Diamagnetism and the Landau bound combined

(a) A particle in the plane has H = Π² + V, where Π = p − A and ħ = 2m = 1. The field curl A is B = 3r + 6, and V = 2r² − 1/(2r). Enclose its lowest energy E₀ over all angular momenta.
(b) As in (a), with V = 2r² − 1/r.
(c) As in (a), with V = 2r² − 2/r.

Bounds are rounded outwards (lower ones down, upper ones up). Gaps and percentages come from the rounded numbers as printed.

(a) As [Π₁, Π₂] = iB, Π² − B is a square. By the diamagnetic inequality also Π² ≥ div W − W² for any radial field W, with div W = W′ + W/r. Mixing them in shares θ and 1 − θ gives H ≥ U = V + θB + (1 − θ)(div W − W²).

θ = 0 with W = r + 1/2 has
  U = 2r² − 1/(2r) + (−r² − r + 7/4 + 1/(2r)) = r² − r + 7/4
  U − 3/2 = r² − r + 1/4 = (r − 1/2)² ≥ 0
so E₀ ≥ 3/2 = 1.5.

θ = 3/4 with W = 5r/2 + 2 has
  U = 2r² − 1/(2r) + (3/4)(3r + 6) + (1/4)(−25r²/4 − 10r + 1 + 2/r) = 7r²/16 − r/4 + 19/4
  U − 33/7 = 7r²/16 − r/4 + 1/28 = (7/16)(r − 2/7)² ≥ 0
so E₀ ≥ 33/7 > 4.71.

Upper bound. Take A azimuthal, of size r² + 3r. Radial states see the potential r⁴ + 6r³ + 11r² − 1/(2r). The state ψ = e^(−a²r²/2) has ⟨rⁿ⁺²⟩/⟨rⁿ⟩ = (n + 2)/(2a²) and ⟨r⟩ = √π/(2a), and kinetic energy a². So ⟨H⟩ = a² + 2/a⁴ + 9√π/(2a³) + 11/a² − √π·a/2, which has a minimum near a = 2.16, and a = 9/4 gives E₀ ≤ 81/16 + 512/6561 + 32√π/81 + 176/81 − 9√π/8 < 6.02.

So 4.71 ≤ E₀ ≤ 6.02, a gap of 17% of ⟨Π²⟩ (7.52). Numerically (uncertified) E₀ ≈ 5.966. On the same scale the lower bounds 1.50 and 4.71 miss it by 59% and 17%, and the upper by 0.72%.

(b) θ = 0 with W = r + 1 has
  U = 2r² − 1/r + (−r² − 2r + 1 + 1/r) = r² − 2r + 1
  U = (r − 1)² ≥ 0
so E₀ ≥ 0.

θ = 1/2 with W = r + 2 has
  U = 2r² − 1/r + (1/2)(3r + 6) + (1/2)(−r² − 4r − 2 + 2/r) = 3r²/2 − r/2 + 2
  U − 47/24 = 3r²/2 − r/2 + 1/24 = (3/2)(r − 1/6)² ≥ 0
so E₀ ≥ 47/24 > 1.95.

Upper bound. Take A azimuthal, of size r² + 3r. Radial states see the potential r⁴ + 6r³ + 11r² − 1/r. The state ψ = e^(−a²r²/2) has ⟨rⁿ⁺²⟩/⟨rⁿ⟩ = (n + 2)/(2a²) and ⟨r⟩ = √π/(2a), and kinetic energy a². So ⟨H⟩ = a² + 2/a⁴ + 9√π/(2a³) + 11/a² − √π·a, which has a minimum near a = 2.29, and a = 7/3 gives E₀ ≤ 49/9 + 162/2401 + 243√π/686 + 99/49 − 7√π/3 < 4.03.

So 1.95 ≤ E₀ ≤ 4.03, a gap of 26% of ⟨Π²⟩ (7.90). Numerically (uncertified) E₀ ≈ 3.880. On the same scale the lower bounds 0.00 and 1.95 miss it by 49% and 24%, and the upper by 1.9%.

(c) θ = 0 with W = r/2 + 2 has
  U = 2r² − 2/r + (−r²/4 − 2r − 3 + 2/r) = 7r²/4 − 2r − 3
  U + 25/7 = 7r²/4 − 2r + 4/7 = (7/4)(r − 4/7)² ≥ 0
so E₀ ≥ −25/7 > −3.58.

θ = 1/4 with W = r/2 + 8/3 has
  U = 2r² − 2/r + (1/4)(3r + 6) + (3/4)(−r²/4 − 8r/3 − 55/9 + 8/(3r)) = 29r²/16 − 5r/4 − 37/12
  U + 10/3 = 29r²/16 − 5r/4 + 1/4 = (25/16)(r − 2/5)² + r²/4 ≥ 0
so E₀ ≥ −10/3 > −3.34.

Upper bound. Take A azimuthal, of size r² + 3r. Radial states see the potential r⁴ + 6r³ + 11r² − 2/r. Take ψ = (1 + 3r)φ with φ = e^(−9r/2), so that ψ′/φ = −27r/2 − 3/2. Averaging over the normalized φ², ⟨rⁿ⁺¹⟩/⟨rⁿ⟩ = (n + 2)/9, so ⟨1/r⟩ = 9, ⟨r⟩ = 2/9, ⟨r²⟩ = 2/27, ⟨r³⟩ = 8/243, ⟨r⁴⟩ = 40/2187, ⟨r⁵⟩ = 80/6561 and ⟨r⁶⟩ = 560/59049. Then
  norm = ⟨9r² + 6r + 1⟩ = 2/3 + 4/3 + 1 = 3
  kinetic = ⟨729r²/4 + 81r/2 + 9/4⟩ = 27/2 + 9 + 9/4 = 99/4
  potential = ⟨9r⁶ + 60r⁵ + 136r⁴ + 72r³ + 11r² − 18r − 12 − 2/r⟩ = 560/6561 + 1600/2187 + 5440/2187 + 64/27 + 22/27 − 4 − 12 − 18 = −180496/6561
and E₀ ≤ (99/4 − 180496/6561)/3 < −0.92.

So −3.34 ≤ E₀ ≤ −0.92, a gap of 25% of ⟨Π²⟩ (9.65). Numerically (uncertified) E₀ ≈ −1.035. On the same scale the lower bounds −3.58 and −3.34 miss it by 26% and 24%, and the upper by 1.2%.